Low levels of a sum of two powers, bounded by tangent power laws

In the continuum in three dimensions, H = −∇² + V(r) (ħ = 1, mass ½), with V(r) = r^(3/2) + 4√r. A level (n,ℓ) has n radial nodes and angular momentum ℓ. Bound (0,0), (0,1), (1,0), (0,2), (0,3), (2,0), (2,1), (1,3) and (3,0), with errors relative to each level's kinetic energy.

Bounds are rounded outwards (lower ones down, upper ones up). Errors and gaps come from the printed numbers.

Here V′ = 2/√r + 1.5√r is positive, and V″ = (0.75 − 1/r)/√r. If V is a convex function of h(r), each tangent c + a h lies below V and bounds every level from below, by min–max. Concavity gives upper bounds. Any contact radius t is valid. The tables round the best t, and give the tangent's a and c, the level in the potential a h, and the bound that results. Errors are measured from the middle of the node count's intervals, in the last table.

For h = −1/r, rV″ + 2V′ = 3/√r + 3.75√r is positive, so V is convex in h. Then a = t^(3/2) (2 + 1.5t) and c = √t (6 + 2.5t). The Coulomb levels give E ≥ c − 0.25a²/N², with N = n + ℓ + 1. This is best where t³V′ = t^(5/2) (2 + 1.5t) equals 2N².
level | N | t | a | c | level of a h | lower | error
(0,0) | 1 | 0.82 | 2.398 | 7.290 | −1.438 | 5.85 | 56%
(0,1) | 2 | 1.32 | 6.036 | 10.685 | −2.277 | 8.40 | 32%
(1,0) | 2 | 1.32 | 6.036 | 10.685 | −2.277 | 8.40 | 78%
(0,2) | 3 | 1.73 | 10.456 | 13.580 | −3.037 | 10.54 | 23%
(0,3) | 4 | 2.1 | 15.672 | 16.303 | −3.838 | 12.46 | 18%
(2,0) | 3 | 1.73 | 10.456 | 13.580 | −3.037 | 10.54 | 85%
(2,1) | 4 | 2.1 | 15.672 | 16.303 | −3.838 | 12.46 | 70%
(1,3) | 5 | 2.4 | 20.82 | 18.590 | −4.335 | 14.25 | 39%
(3,0) | 4 | 2.1 | 15.672 | 16.303 | −3.838 | 12.46 | 88%

For h = r², rV″ − V′ = −3/√r − 0.75√r is negative, so V is concave in h. Then a = (1/t + 0.75)/√t and c = √t (3 + 0.25t). The oscillator gives E ≤ c + M√a, with M = 4n + 2ℓ + 3. This is best where t³V′ = t^(5/2) (2 + 1.5t) equals 0.5M².
level | M | t | a | c | level of a h | upper | error
(0,0) | 3 | 1.09 | 1.597 | 3.417 | 3.791 | 7.21 | 19%
(0,1) | 5 | 1.53 | 1.13474 | 4.1839 | 5.3262 | 9.52 | 11%
(1,0) | 7 | 1.91 | 0.9215 | 4.806 | 6.720 | 11.53 | 19%
(0,2) | 7 | 1.91 | 0.9215 | 4.806 | 6.720 | 11.53 | 7.1%
(0,3) | 9 | 2.2 | 0.812104 | 5.266 | 8.111 | 13.38 | 5.3%
(2,0) | 11 | 2.6 | 0.70366 | 5.885 | 9.227 | 15.12 | 18%
(2,1) | 13 | 2.8 | 0.66164 | 6.191 | 10.574 | 16.77 | 15%
(1,3) | 13 | 2.8 | 0.66164 | 6.191 | 10.574 | 16.77 | 9.9%
(3,0) | 15 | 3.1 | 0.609185 | 6.647 | 11.708 | 18.36 | 17%

For h = √r, rV″ + V′/2 = 1.5√r is positive, so V is convex in h. Then a = 4 + 3t and c = −2t^(3/2). By scaling, E ≥ c + ε a^(4/5), where ε is a node-count bound for −∇² + √r.
level | ε | t | a | c | level of a h | lower | error
(0,0) | 1.8333 | 0.99 | 6.970 | −1.970 | 8.666 | 6.69 | 9.4%
(0,1) | 2.3004 | 1.45 | 8.3500 | −3.492 | 12.565 | 9.07 | 6.6%
(1,0) | 2.5506 | 1.72 | 9.1600 | −4.512 | 15.002 | 10.49 | 13%
(0,2) | 2.6575 | 1.84 | 9.5200 | −4.992 | 16.121 | 11.12 | 5.3%
(0,3) | 2.9544 | 2.2 | 10.600 | −6.526 | 19.531 | 13.00 | 4.3%
(2,0) | 3.0511 | 2.3 | 10.900 | −6.976 | 20.625 | 13.64 | 15%
(2,1) | 3.2858 | 2.6 | 11.800 | −8.385 | 23.667 | 15.28 | 14%
(1,3) | 3.3575 | 2.7 | 12.100 | −8.873 | 24.674 | 15.80 | 9.1%
(3,0) | 3.4521 | 2.8 | 12.400 | −9.371 | 25.871 | 16.50 | 16%

For h = r^(3/2), rV″ − V′/2 = −2/√r is negative, so V is concave in h. Then a = 4/(3t) + 1 and c = 8√t/3. By scaling, E ≤ c + ε a^(4/7), where ε is a node-count bound for −∇² + r^(3/2).
level | ε | t | a | c | level of a h | upper | error
(0,0) | 2.7081 | 1.06 | 2.258 | 2.746 | 4.313 | 7.06 | 11%
(0,1) | 4.2509 | 1.51 | 1.883 | 3.277 | 6.103 | 9.38 | 5.4%
(1,0) | 5.5857 | 1.86 | 1.717 | 3.637 | 7.607 | 11.25 | 10%
(0,2) | 5.7052 | 1.89 | 1.7055 | 3.666 | 7.740 | 11.41 | 3.5%
(0,3) | 7.1001 | 2.2 | 1.60606 | 3.95531 | 9.30771 | 13.264 | 2.4%
(2,0) | 8.2269 | 2.5 | 1.5333 | 4.216 | 10.503 | 14.72 | 9.0%
(2,1) | 9.521 | 2.8 | 1.4762 | 4.462 | 11.894 | 16.36 | 7.3%
(1,3) | 9.6237 | 2.8 | 1.4762 | 4.462 | 12.023 | 16.49 | 4.4%
(3,0) | 10.732 | 3 | 1.44444 | 4.619 | 13.242 | 17.87 | 8.2%

A validated node count gives the true levels. They are shown with the gap between the best bounds above, the uncertified kinetic energy and mean radius, and the local power 1 + rV″/V′ there:
level | E between | envelope gap | ⟨T⟩ | ⟨r⟩ | power
(0,0) | 6.860 and 6.861 | 20% | 1.82 | 1.02 | 0.93
(0,1) | 9.240 and 9.241 | 12% | 2.59 | 1.47 | 1.02
(1,0) | 10.914 and 10.915 | 24% | 3.21 | 1.78 | 1.07
(0,2) | 11.295 and 11.296 | 8.8% | 3.30 | 1.85 | 1.08
(0,3) | 13.1702 and 13.1703 | 6.6% | 3.97 | 2.19 | 1.12
(2,0) | 14.320 and 14.321 | 24% | 4.44 | 2.37 | 1.14
(2,1) | 15.991 and 15.992 | 21% | 5.05 | 2.65 | 1.17
(1,3) | 16.265 and 16.266 | 13% | 5.12 | 2.71 | 1.17
(3,0) | 17.411 and 17.412 | 24% | 5.60 | 2.88 | 1.18

Of the eight steps between these levels in order of energy, the envelopes prove (0,0) < (0,1), (0,1) < (1,0), (0,2) < (0,3), (0,3) < (2,0), (2,0) < (2,1) and (1,3) < (3,0). Convexity in −1/r itself (Baumgartner–Grosse–Martin) puts (1,0) above (0,1) and (3,0) above (2,1), in fact by 1.7 and 1.4. Concavity in r² puts (1,0) below (0,2) and (2,1) below (1,3), in fact by 0.38 and 0.27.